Quantum Max Cut on a graph with 14 vertices and 27 edges, with weights

On 14 qubits, hᵢⱼ = (1 − SWAPᵢⱼ)/2 projects on a singlet. Bound the top eigenvalue λ of Σ w hᵢⱼ over the 27 edges:
w = 3 on 2–3, 3–4, 3–8, 6–11, 6–12
w = 2 on 1–2, 1–6, 2–14, 4–5, 4–14, 5–6, 6–7, 7–8, 8–14, 10–14, 13–14
w = 1 on 2–9, 3–10, 3–13, 4–9, 6–14, 8–9, 9–10, 9–13, 9–14, 10–11, 12–13

Bounds are rounded outwards (lower ones down, upper ones up). Percentages come from the printed bounds, and the share of λ that the cut achieves is rounded down.

Any state's score bounds λ from below. A maximum cut, {1,3,5,7,9,11,12,14} | {2,4,6,8,10,13}, misses 9–14, and scores 47/2 as a product state. Singlets on the matching 1–2, 3–4, 6–12, 7–8, 9–10, 13–14 leave 1/4 on the other edges, and score 13 + 35/4 = 21.75.

From above, a star of d edges has Σh ≤ (d+1)/2, so the positive parts of 2⟨h⟩ − 1 form a fractional matching. Its dual, yᵢ + yⱼ ≥ w with y = 3 on {6}, 2 on {2,4,8} and 1 on {3,10,13,14} (0 elsewhere), gives λ ≤ (48 + 13)/2 = 30.5.

Squares of Hermitian operators are nonnegative, and expand by h² = h and {hᵢⱼ, hᵢₖ} = (hᵢⱼ + hᵢₖ − hⱼₖ)/2. Images are under the 12 symmetries generated by (4 8)(5 7), (1 5)(2 4) and (10 13)(11 12).
  (4 − 2(h₁,₂ + h₂,₃) − (h₂,₉ + h₂,₁₄))² = 16 − 8(h₁,₂ + h₂,₃) − 4.5(h₂,₉ + h₂,₁₄) − 2h₁,₃ − (h₁,₉ + h₁,₁₄ + h₃,₉ + h₃,₁₄) − 0.5h₉,₁₄, weight 12, 3 images
  (9 − 5h₁,₂ − 4h₂,₃ − 2h₂,₉ − 3h₂,₁₄)² = 81 − 42.5h₁,₂ − 36h₂,₃ − 20h₂,₉ − 28.5h₂,₁₄ − 10h₁,₃ − 5h₁,₉ − 7.5h₁,₁₄ − 4h₃,₉ − 6h₃,₁₄ − 3h₉,₁₄, weight 12, 3 images
  (7 − 3(h₂,₃ + h₃,₄ + h₃,₈) − (h₃,₁₀ + h₃,₁₃))² = 49 − 21(h₂,₃ + h₃,₄ + h₃,₈) − 8(h₃,₁₀ + h₃,₁₃) − 4.5(h₂,₄ + h₂,₈ + h₄,₈) − 1.5(h₂,₁₀ + h₂,₁₃ + h₄,₁₀ + h₄,₁₃ + h₈,₁₀ + h₈,₁₃) − 0.5h₁₀,₁₃, weight 18
  (4 − (h₁,₆ + h₅,₆ + h₆,₇) − 2(h₆,₁₁ + h₆,₁₂))² = 16 − 4(h₁,₆ + h₅,₆ + h₆,₇) − 7(h₆,₁₁ + h₆,₁₂) − 0.5(h₁,₅ + h₁,₇ + h₅,₇) − (h₁,₁₁ + h₁,₁₂ + h₅,₁₁ + h₅,₁₂ + h₇,₁₁ + h₇,₁₂) − 2h₁₁,₁₂, weight 44
  (8 − 2(h₁,₆ + h₅,₆ + h₆,₇) − 3(h₆,₁₁ + h₆,₁₂) − h₆,₁₄)² ≤ 64 − 17(h₁,₆ + h₅,₆ + h₆,₇) − 24(h₆,₁₁ + h₆,₁₂) − 9h₆,₁₄ (non-edges dropped), weight 25
  (9 − 2h₃,₁₀ − 4(h₉,₁₀ + h₁₀,₁₁ + h₁₀,₁₄))² = 81 − 20h₃,₁₀ − 36(h₉,₁₀ + h₁₀,₁₁ + h₁₀,₁₄) − 4(h₃,₉ + h₃,₁₁ + h₃,₁₄) − 8(h₉,₁₁ + h₉,₁₄ + h₁₁,₁₄), weight 8, 2 images
  (4 − (h₂,₁₄ + h₄,₁₄ + h₈,₁₄) − 2(h₁₀,₁₄ + h₁₃,₁₄))² = 16 − 4(h₂,₁₄ + h₄,₁₄ + h₈,₁₄) − 7(h₁₀,₁₄ + h₁₃,₁₄) − 0.5(h₂,₄ + h₂,₈ + h₄,₈) − (h₂,₁₀ + h₂,₁₃ + h₄,₁₀ + h₄,₁₃ + h₈,₁₀ + h₈,₁₃) − 2h₁₀,₁₃, weight 16
  (8 − 2(h₂,₁₄ + h₄,₁₄ + h₈,₁₄) − (h₆,₁₄ + h₉,₁₄) − 3(h₁₀,₁₄ + h₁₃,₁₄))² ≤ 64 − 16(h₂,₁₄ + h₄,₁₄ + h₈,₁₄) − 8.5(h₆,₁₄ + h₉,₁₄) − 22.5(h₁₀,₁₄ + h₁₃,₁₄) − (h₂,₉ + h₄,₉ + h₈,₉) − 1.5(h₉,₁₀ + h₉,₁₃) (non-edges dropped), weight 9
The weighted sum is ≥ 0, with constant 3×12×16 + 3×12×81 + 18×49 + 44×16 + 25×64 + 2×8×81 + 16×16 + 9×64 = 8806. Dropping non-edges, each coefficient of −h should reach 302w:
  1–2, 4–5, 7–8: 12×8 + 12×42.5 = 606
  1–6, 5–6, 6–7: 44×4 + 25×17 = 601, short by 3 each
  2–3, 3–4, 3–8: 12×8 + 12×36 + 18×21 = 906
  2–9, 4–9, 8–9: 12×4.5 + 12×20 + 9×1 = 303
  2–14, 4–14, 8–14: 12×4.5 + 12×28.5 + 16×4 + 9×16 = 604
  3–10, 3–13: 18×8 + 8×20 = 304
  6–11, 6–12: 44×7 + 25×24 = 908
  6–14: 25×9 + 9×8.5 = 301.5, short by 0.5
  9–10, 9–13: 8×36 + 9×1.5 = 301.5, short by 0.5 each
  9–14: 3×12×0.5 + 3×12×3 + 2×8×8 + 9×8.5 = 330.5
  10–11, 12–13: 8×36 = 288, short by 14 each
  10–14, 13–14: 8×36 + 16×7 + 9×22.5 = 602.5, short by 1.5 each
Since h ≤ 1, λ ≤ (8806 + 41.5)/302 < 29.2964.

Diagonalization certifies 28.1020 ≤ λ ≤ 28.1021. Measured from the lower end, the stars are 8.5% off and these squares 4.3%. At level k of a hierarchy, a semidefinite program finds the best sum of squares of degree-k polynomials in Paulis or swaps:
  Pauli level 1 (34 moments): λ ≤ 46.5001, 65% off
  swap level 1 (594 moments, 0.2 s): λ ≤ 28.3059, 0.73% off
  Pauli level 2 (594 moments, 0.3 s): λ ≤ 28.1920, 0.32% off

Uncertified ⟨h⟩ at swap level 1 (in brackets, the top eigenstate), for one edge of each symmetry class: 0.70 (0.68) on 1–2, 0.54 (0.54) on 1–6, 0.63 (0.62) on 2–3, 0.53 (0.54) on 2–9, 0.56 (0.56) on 2–14, 0.50 (0.51) on 3–10, 0.65 (0.65) on 6–11, 0.44 (0.46) on 6–14, 0.63 (0.61) on 9–10, 0.005 (0.005) on 9–14, 0.63 (0.61) on 10–11, 0.62 (0.62) on 10–14.

Total spin 7 scores 0. For each lower total spin S, the top eigenvalue, and its bound from swap level 1 with ⟨hS²⟩ = S(S+1)⟨h⟩ imposed:
  S = 6, irrep [13,1], dimension 14 − 1 = 13: 8.611; bound 8.611
  S = 5, irrep [12,2], dimension 91 − 14 = 77: 16.183; bound 16.307
  S = 4, irrep [11,3], dimension 364 − 91 = 273: 21.779; bound 21.982
  S = 3, irrep [10,4], dimension 1001 − 364 = 637: 24.785; bound 25.109
  S = 2, irrep [9,5], dimension 2002 − 1001 = 1001: 26.778; bound 27.147
  S = 1, irrep [8,6], dimension 3003 − 2002 = 1001: 28.102; bound 28.300
  S = 0, irrep [7,7], dimension 3432 − 3003 = 429: 26.401; bound 26.799
Only S = 1 has a bound reaching λ.

By the printed squares alone, the cut achieves 23.5/29.2964 ≥ 80.2% of λ.